Which excitation classes a density-matrix bound needs: BrCCl, (8e, 7o)

The model geometry is Cs, with these bond lengths in Å: C–Cl 1.71; C–Br 1.89. Angle: Br–C–Cl 110°. H is the Coulomb Hamiltonian of 8 electrons in the 7 natural orbitals of a ¹A′ CASSCF/cc-pVDZ solution, with 25 inner orbitals (19 a′, 6 a″) kept full. This finite model is defined by its integrals in double precision, and its lower bounds say nothing about the continuum.

Orbitals (Cs labels; main atomic weights):
1 (a″): π(C–Cl, C–Br); Cl 3p 52%, Br 4p 31%
2 (a′): σ(C–Cl); Cl 3p 48%, C 2s 31%
3 (a′): σ(C–Br); Br 4p 48%, C 2p 32%
4 (a′): on C; C 2p 50%, C 2s 40%
5 (a″): π*(C–Cl, C–Br); C 2p 81%, Cl 3p 10%
6 (a′): σ*(C–Br); C 2p 43%, Br 4p 37%
7 (a′): σ*(C–Cl); C 2p 48%, Cl 3p 33%

The determinant Φ with occupations |2222000⟩ lies at −3069.6398 hartree. E is H's lowest singlet eigenvalue, in millihartree (mEh) from there, and −E will be called the correlation energy. If operators are sorted by whether each index is filled or empty in Φ, which classes tighten the lower bound?

Energy bounds are rounded outwards (lower ones down, upper ones up). The gaps and percentages that follow come from the printed numbers.

⟨H⟩ is linear in the one- and two-electron density matrices (the moments), so its minimum under conditions that every state obeys is a lower bound, here certified in interval arithmetic. The minimizing moments are called the optimum. With annihilators a, occupations n = a†a and their total N, ⟨B†B⟩ ≥ 0 for any linear combination B of monomials aa (D), a†a† (Q) or a†a (G). For aaa (T1) or a†aa (T2), the three-electron terms cancel in ⟨B†B + BB†⟩ ≥ 0. The moments are spin-invariant, and obey the sum rules ⟨X(N − 8)⟩ = ⟨XS_z⟩ = 0 for X = 1 or a†a.

Full CI (260 ¹A′ functions) gives a state Ψ with the leading weights |2222000⟩ 0.927, |2220200⟩ 0.026, |2202020⟩ 0.0056, |2022002⟩ 0.0037, |1122101⟩ 0.0032, |2211020⟩ 0.0031 and occupations 1.982, 1.975, 1.969, 1.925, 0.078, 0.039, 0.032. Ψ proves E ≤ −77.205 and is numerically exact, so a lower bound's gap to that is its own slack. DQG gives E ≥ −84.74 in 0.3 s, a gap of 7.535 mEh, or 9.8% of the correlation energy.

Write o for an annihilator on the filled orbitals 1, 2, 3 and 4, and v for one on the empty 5, 6 and 7. The column Φ has ⟨B†B⟩, or ⟨B†B + BB†⟩, in Φ for a monomial B on distinct spin orbitals. Moments are uncertified. Barring one class of monomials from the B of DQG gives:
class | monomials | Φ | E ≥ without it | factor on the gap
oo (D) | C(8,2) = 28 | 1 | −87.02 | ×1.30
ov (D) | 8×6 = 48 | 0 | −84.85 | ×1.01
vv (D) | C(6,2) = 15 | 0 | −87.02 | ×1.30
o†o† (Q) | C(8,2) = 28 | 0 | −97.7 | ×2.72
o†v† (Q) | 8×6 = 48 | 0 | −90.71 | ×1.79
v†v† (Q) | C(6,2) = 15 | 1 | −96.43 | ×2.55
o†o (G) | 8×8 = 64 | 0 | −111.8 | ×4.59
o†v (G) | 8×6 = 48 | 0 | −322 | ×32.5
v†o (G) | 6×8 = 48 | 1 | −302 | ×29.8
v†v (G) | 6×6 = 36 | 0 | −103.1 | ×3.44

Without vv, the optimum violates D, for example on orbitals 4 [on C], 5 [π*(C–Cl, C–Br)] and 6 [σ*(C–Br)]. Take B₁ = a₄↓a₄↑, B₂ = a₅↓a₅↑ and B₃ = a₆↓a₆↑.
rounded mean of | Ψ | optimum
B₁†B₁ = n₄↑n₄↓ | 0.956 | 0.945
B₂†B₂ = n₅↑n₅↓ | 0.032 | 0.042
B₃†B₃ = n₆↑n₆↓ | 0.014 | 0.017
B₁†B₂ = a†₄↑a†₄↓a₅↓a₅↑ | −0.158 | −0.176
B₁†B₃ = a†₄↑a†₄↓a₆↓a₆↑ | −0.048 | −0.058
B₂†B₃ = a†₅↑a†₅↓a₆↓a₆↑ | 0.008 | −0.012
For B = B₁ + 3B₂ + 3B₃, the last column gives ⟨B†B⟩ = 0.945 + 9×0.042 + 9×0.017 − 6×0.176 − 6×0.058 − 18×0.012 = −0.144, against 0.278 in Ψ.

Without o†o†, the optimum violates Q, for example on orbital 1 [π(C–Cl, C–Br)]. For B = a†₁↑a†₁↓, B†B = (1−n₁↑)(1−n₁↓) = 1 − n₁↑ − n₁↓ + n₁↑n₁↓ has the mean 0.002 in Ψ, but −0.006 in that optimum.

Without o†v, the optimum violates G, for example on orbitals 1 [π(C–Cl, C–Br)], 2 [σ(C–Cl)], 5 [π*(C–Cl, C–Br)] and 7 [σ*(C–Cl)]. Take B₁ = a†₅↑a₁↑, B₂ = a†₂↑a₇↑ and B₃ = a†₂↓a₇↓.
rounded mean of | Ψ | optimum
B₁†B₁ = n₁↑(1−n₅↑) = n₁↑ − n₁↑n₅↑ | 0.961 | 0.863
B₂†B₂ = (1−n₂↑)n₇↑ = n₇↑ − n₂↑n₇↑ | 0.008 | 0.053
B₃†B₃ = (1−n₂↓)n₇↓ = n₇↓ − n₂↓n₇↓ | 0.008 | 0.053
B₁†B₂ = a†₁↑a₅↑a†₂↑a₇↑ = a†₁↑a†₂↑a₇↑a₅↑ | 0.024 | 0.176
B₁†B₃ = a†₁↑a₅↑a†₂↓a₇↓ = a†₁↑a†₂↓a₇↓a₅↑ | 0.031 | 0.176
B₂†B₃ = a†₇↑a₂↑a†₂↓a₇↓ = −a†₂↓a†₇↑a₇↓a₂↑ | 0.002 | 0.001
For B = B₁ − 2B₂ − 2B₃, the last column gives ⟨B†B⟩ = 0.863 + 4×0.053 + 4×0.053 − 4×0.176 − 4×0.176 + 8×0.001 = −0.113, against 0.821 in Ψ.

Now add one three-index class to DQG. An eigenvalue is the least value of a condition's mean square over B with coefficients of norm 1, here at the DQG optimum (– if above −10⁻⁵).
class | monomials | Φ | eigenvalue | E ≥ | gap closed
ooo (T1) | C(8,3) = 56 | 1 | – | −84.74 | 0%
oov (T1) | C(8,2)×6 = 168 | 0 | −0.0030 | −83.80 | 12%
ovv (T1) | 8×C(6,2) = 120 | 0 | −0.0044 | −83.94 | 11%
vvv (T1) | C(6,3) = 20 | 1 | – | −84.74 | 0%
o†oo (T2) | 8×C(8,2) = 224 | 0 | −0.0021 | −84.44 | 4.0%
o†ov (T2) | 8×8×6 = 384 | 0 | −0.0042 | −83.14 | 21%
o†vv (T2) | 8×C(6,2) = 120 | 1 | – | −84.74 | 0%
v†oo (T2) | 6×C(8,2) = 168 | 1 | – | −84.74 | 0%
v†ov (T2) | 6×8×6 = 288 | 0 | −0.0037 | −83.63 | 15%
v†vv (T2) | 6×C(6,2) = 90 | 0 | – | −84.74 | 0%

Within o†ov, the DQG optimum violates T2, for example on orbitals 2 [σ(C–Cl)], 4 [on C] and 5 [π*(C–Cl, C–Br)]. Take B₁ = a†₂↓a₅↓a₄↑ and B₂ = a†₂↓a₅↓a₂↑ (braces are anticommutators).
rounded mean of | Ψ | DQG
{B₁†, B₁} = (1−n₂↓)n₄↑n₅↓ + n₂↓(1−n₄↑)(1−n₅↓) = n₂↓ − n₂↓n₄↑ − n₂↓n₅↓ + n₄↑n₅↓ | 0.0087 | 0.0079
{B₂†, B₂} = n₂↑(1−n₂↓)n₅↓ + (1−n₂↑)n₂↓(1−n₅↓) | 0.0062 | 0.0025
{B₁†, B₂} = [(1−n₂↓)n₅↓ − n₂↓(1−n₅↓)]a†₄↑a₂↑ = −(n₂↓ − n₅↓)a†₄↑a₂↑ | 0.0040 | 0.0057
In the last column the cross term's size exceeds the Cauchy–Schwarz limit √(0.0079×0.0025) = 0.0044. For B = B₁ − 2B₂, ⟨B†B + BB†⟩ = 0.0079 + 4×0.0025 − 4×0.0057 = −0.0049, against 0.0175 in Ψ. Alone, this 2×2 block gives E ≥ −84.71, closing 0.4% of the gap.

Two classes in the same B also bring their cross terms. The best six of the 21 pairs within T1 or T2:
pair | their separate shares | E ≥ | gap closed
o†ov with v†ov | 21% and 15% | −81.72 | 40%
o†oo with v†ov | 4.0% and 15% | −81.72 | 40%
o†ov with v†vv | 21% and 0% | −81.77 | 39%
o†ov with v†oo | 21% and 0% | −81.79 | 39%
ovv with ooo | 11% and 0% | −82.05 | 36%
o†oo with o†ov | 4.0% and 21% | −82.45 | 30%

Across o†ov and v†ov, the DQG optimum violates T2, for example on orbitals 1 [π(C–Cl, C–Br)], 2 [σ(C–Cl)], 4 [on C] and 5 [π*(C–Cl, C–Br)]. Take B₁ = a†₄↓a₅↑a₁↑, B₂ = a†₁↓a₅↑a₂↑, B₃ = a†₅↓a₅↑a₄↑ and B₄ = a†₁↓a₅↑a₄↑.
rounded mean of | Ψ | DQG
{B₁†, B₁} = n₁↑(1−n₄↓)n₅↑ + (1−n₁↑)n₄↓(1−n₅↑) = n₄↓ − n₁↑n₄↓ + n₁↑n₅↑ − n₄↓n₅↑ | 0.02816 | 0.03512
{B₂†, B₂} = (1−n₁↓)n₂↑n₅↑ + n₁↓(1−n₂↑)(1−n₅↑) | 0.01053 | 0.01177
{B₃†, B₃} = n₄↑n₅↑(1−n₅↓) + (1−n₄↑)(1−n₅↑)n₅↓ | 0.00656 | 0.00716
{B₄†, B₄} = (1−n₁↓)n₄↑n₅↑ + n₁↓(1−n₄↑)(1−n₅↑) | 0.00972 | 0.00602
{B₁†, B₂} = −[n₅↑ + (1−n₅↑)]a†₁↑a†₁↓a₄↓a₂↑ = −a†₁↑a†₁↓a₄↓a₂↑ | 0.00116 | 0.00089
{B₁†, B₃} = −[n₅↑ + (1−n₅↑)]a†₁↑a†₅↓a₄↓a₄↑ = −a†₁↑a†₅↓a₄↓a₄↑ | 0.00012 | −0.00055
{B₁†, B₄} = −[n₅↑ + (1−n₅↑)]a†₁↑a†₁↓a₄↓a₄↑ = −a†₁↑a†₁↓a₄↓a₄↑ | −0.00762 | −0.00987
{B₂†, B₃} = [n₅↑ + (1−n₅↑)]a†₂↑a†₅↓a₄↑a₁↓ = a†₂↑a†₅↓a₄↑a₁↓ | 0.00069 | 0.00008
{B₂†, B₄} = [(1−n₁↓)n₅↑ − n₁↓(1−n₅↑)]a†₂↑a₄↑ = −(n₁↓ − n₅↑)a†₂↑a₄↑ | 0.00438 | 0.00594
{B₃†, B₄} = −[n₄↑n₅↑ − (1−n₄↑)(1−n₅↑)]a†₁↓a₅↓ = (1 − n₄↑ − n₅↑)a†₁↓a₅↓ | −0.00104 | −0.00107
For B = 2B₁ − 3B₂ + B₃ + 6B₄, the last column gives ⟨B†B + BB†⟩ = 4×0.03512 + 9×0.01177 + 0.00716 + 36×0.00602 − 12×0.00089 − 4×0.00055 − 24×0.00987 − 6×0.00008 − 36×0.00594 − 12×0.00107 = −0.00663, against 0.19327 in Ψ. Alone, this 4×4 block gains next to nothing.

Across o†oo and v†ov, the DQG optimum violates T2, for example on orbitals 1 [π(C–Cl, C–Br)], 2 [σ(C–Cl)], 3 [σ(C–Br)] and 5 [π*(C–Cl, C–Br)]. Take B₁ = a†₃↓a₃↑a₁↑, B₂ = a†₂↓a₂↑a₁↑ and B₃ = a†₅↓a₅↑a₁↑.
rounded mean of | Ψ | DQG
{B₁†, B₁} = n₁↑n₃↑(1−n₃↓) + (1−n₁↑)(1−n₃↑)n₃↓ = n₃↓ + n₁↑n₃↑ − n₁↑n₃↓ − n₃↑n₃↓ | 0.0072 | 0.0068
{B₂†, B₂} = n₁↑n₂↑(1−n₂↓) + (1−n₁↑)(1−n₂↑)n₂↓ | 0.0061 | 0.0031
{B₃†, B₃} = n₁↑n₅↑(1−n₅↓) + (1−n₁↑)(1−n₅↑)n₅↓ | 0.0002 | 0.0003
{B₁†, B₂} = [n₁↑ + (1−n₁↑)]a†₂↓a†₃↑a₃↓a₂↑ = a†₂↓a†₃↑a₃↓a₂↑ | −0.0018 | −0.0016
{B₁†, B₃} = [n₁↑ + (1−n₁↑)]a†₃↑a†₅↓a₅↑a₃↓ = a†₃↑a†₅↓a₅↑a₃↓ | 0.0004 | 0.0017
{B₂†, B₃} = [n₁↑ + (1−n₁↑)]a†₂↑a†₅↓a₅↑a₂↓ = a†₂↑a†₅↓a₅↑a₂↓ | 0.0004 | 0.0013
For B = B₁ + B₂ − 2B₃, the last column gives ⟨B†B + BB†⟩ = 0.0068 + 0.0031 + 4×0.0003 − 2×0.0016 − 4×0.0017 − 4×0.0013 = −0.0041, against 0.0073 in Ψ. Alone, this 3×3 block gains next to nothing.

From the best pair, classes are added according to the eigenvalue that they expose at the last optimum.
added | eigenvalue | spin-adapted operators | E ≥ | gap over −E | DQG gap closed | seconds
o†ov, v†ov | −0.0047 | 252 | −81.72 | 5.8% | 40% | 1.1
v†oo | −0.0030 | 318 | −80.16 | 3.8% | 61% | 1.4
o†oo | −0.0017 | 406 | −79.154 | 2.5% | 74% | 2.2
o†vv | −0.0011 | 454 | −77.989 | 1.0% | 90% | 3.1
v†vv | −0.00033 | 490 | −77.553 | 0.45% | 95% | 3.2
ooo, oov, ovv, vvv | not calculated | 637 | −77.553 | 0.45% | 95% | 3.8

With 40% of the operators, o†ov and v†ov bring 42% of what all of T1 and T2 bring.